Do 6gπ and 6hσ cross in NHe⁸⁺?

An electron in ℝ³ has H = −½Δ − 7/r_A − 2/r_B in atomic units, with A and B fixed R apart. In ξ = (r_A+r_B)/R and η = (r_B−r_A)/R, the level 6gπ has axial angular momentum m = 1, one node in ξ and 3 nodes in η, and 6hσ has m = 0, no node in ξ and 5 nodes in η (the names are those of the united atom). Are their energies E(R) ever equal?

Bounds are rounded outwards (lower ones down, upper ones up). The column "apart by at least" and the percentage come from the printed bounds.

6gπ starts from charge 9's 6g as −9/8 − 0.01288R². 3pπ, 4dπ, 5fπ and 6gπ never cross, so at large R they end at −49/18 (n = 3 on A), −49/32 (n = 4 on A), −49/50 (n = 5 on A) and −49/72 (n = 6 on A), 6gπ with parabolic numbers n₁ = 1, n₂ = 3. There it is about −49/72 − 2/R − 36/(7R²).
6hσ starts from charge 9's 6h as −9/8 − 0.008159R². The levels 1sσ, 2pσ, … differ only in η nodes and never cross. At large R the first 5 go to A's n = 1 to 4 and B's n = 1, so 6hσ ends at −49/50 on A, with n = 5 and parabolic numbers n₁ = 0, n₂ = 4. There it is about −49/50 − 2/R − 60/(7R²).
These series put 6gπ lower at small R and 6hσ lower at large R.

With E = −2p²/R², 2r_Ar_B(H−E) is the sum of X = −∂(ξ²−1)∂ + m²/(ξ²−1) + p²(ξ²−1) − 9Rξ on ξ > 1 and Y = −∂(1−η²)∂ + m²/(1−η²) + p²(1−η²) − 5Rη on |η| < 1. 6gπ pairs X's second eigenvalue α with Y's fourth β, and 6hσ the lowest with the sixth. As α + β grows with p and vanishes at the level, a level is above a trial energy exactly when its α + β > 0 there. On Laguerre and Legendre series, X and Y are diagonal plus a sum of squares. Dropping the squares beyond a cut gives exact floors under α and β, and zeroing the coefficients beyond it gives ceilings.
At R = 2 and p = 1.53, 6gπ has α ≤ −21.89 and β ≤ 21.77, so α + β ≤ −0.12; 6hσ has α ≥ −31.35 and β ≥ 31.58, so α + β ≥ 0.23. So 6gπ < −2(1.53/2)² < 6hσ.
At R = 3.5 and p = 2.75, 6gπ has α ≥ −25.1 and β ≥ 25.6, so α + β ≥ 0.5; 6hσ has α ≤ −35.7 and β ≤ 35.1, so α + β ≤ −0.6. So 6hσ < −2(2.75/3.5)² < 6gπ.
Hence they cross between 2 and 3.5. At 3.5, cuts at N Laguerre and L Legendre terms give:
N | L | 6hσ | 6gπ | apart by at least | time
3 | 7 | [−1.44, −1.19] | [−1.27, −1.17] | overlap | 10 ms
4 | 9 | [−1.286, −1.270] | [−1.213, −1.209] | 0.057 | 10 ms
5 | 11 | [−1.2728, −1.2726] | [−1.2110, −1.2109] | 0.0616 | 10 ms

Bisecting [2, 3.5], with cuts that enclose each level to 1/30 of their difference before rounding:
R | 6gπ | 6hσ | lower | N, L (each the larger of the two levels')
3 | [−1.210, −1.209] | [−1.221, −1.220] | 6hσ | 5, 10
2.5 | [−1.198, −1.197] | [−1.186, −1.185] | 6gπ | 5, 10
2.8 | [−1.2062, −1.2061] | [−1.2048, −1.2047] | 6gπ | 6, 11
2.9 | [−1.2083, −1.2081] | [−1.2123, −1.2122] | 6hσ | 5, 11
2.85 | [−1.2073, −1.2072] | [−1.2085, −1.2084] | 6hσ | 6, 11
2.82 | [−1.20659, −1.20657] | [−1.20618, −1.20616] | 6gπ | 6, 11
2.84 | [−1.20702, −1.20700] | [−1.20766, −1.20765] | 6hσ | 6, 11
2.83 | [−1.20680, −1.20679] | [−1.20691, −1.20690] | 6hσ | 6, 12
2.825 | [−1.20670, −1.20668] | [−1.20654, −1.20653] | 6gπ | 6, 12
A crossing lies in [2.825, 2.83], a range of 0.18%. The product RE falls as R grows, by the virial theorem, so the energy there is between 2.83×(−1.2068)/2.825 ≥ −1.2090 and 2.825×(−1.2066)/2.83 ≤ −1.2044, using long cuts for 6gπ's floor at 2.83 and its ceiling at 2.825.

There, uncertified, 6gπ has kinetic energy 1.27, ⟨ξ⟩ = 2.17 and ⟨η⟩ = −0.15 in its eigenfunctions of X and Y, and 6hσ has 1.42, 2.36 and −0.12, so the slopes differ by 0.15/2.83 ≈ 0.053.

Since RE falls, on a stretch [x, y] the difference 6gπ − 6hσ is at least (y × 6gπ's floor at y − x × 6hσ's ceiling at x)/y:
on [5.7, 8], (5.7×1.59 − 8×1.01)/8 ≥ 0.122;
on [4.7, 5.7], (4.7×1.46 − 5.7×1.13)/5.7 ≥ 0.0738;
on [4.22, 4.7], (4.22×1.38 − 4.7×1.18)/4.7 ≥ 0.0590;
on [3.92, 4.22], (3.92×1.33 − 4.22×1.2)/4.22 ≥ 0.0354;
on [3.72, 3.92], (3.72×1.3 − 3.92×1.21)/3.92 ≥ 0.0236;
on [3.57, 3.72], (3.57×1.281 − 3.72×1.209)/3.72 ≥ 0.0203;
on [3.5, 3.57], (3.5×1.272 − 3.57×1.211)/3.57 ≥ 0.0360.
That excludes a crossing from 3.5 to 8.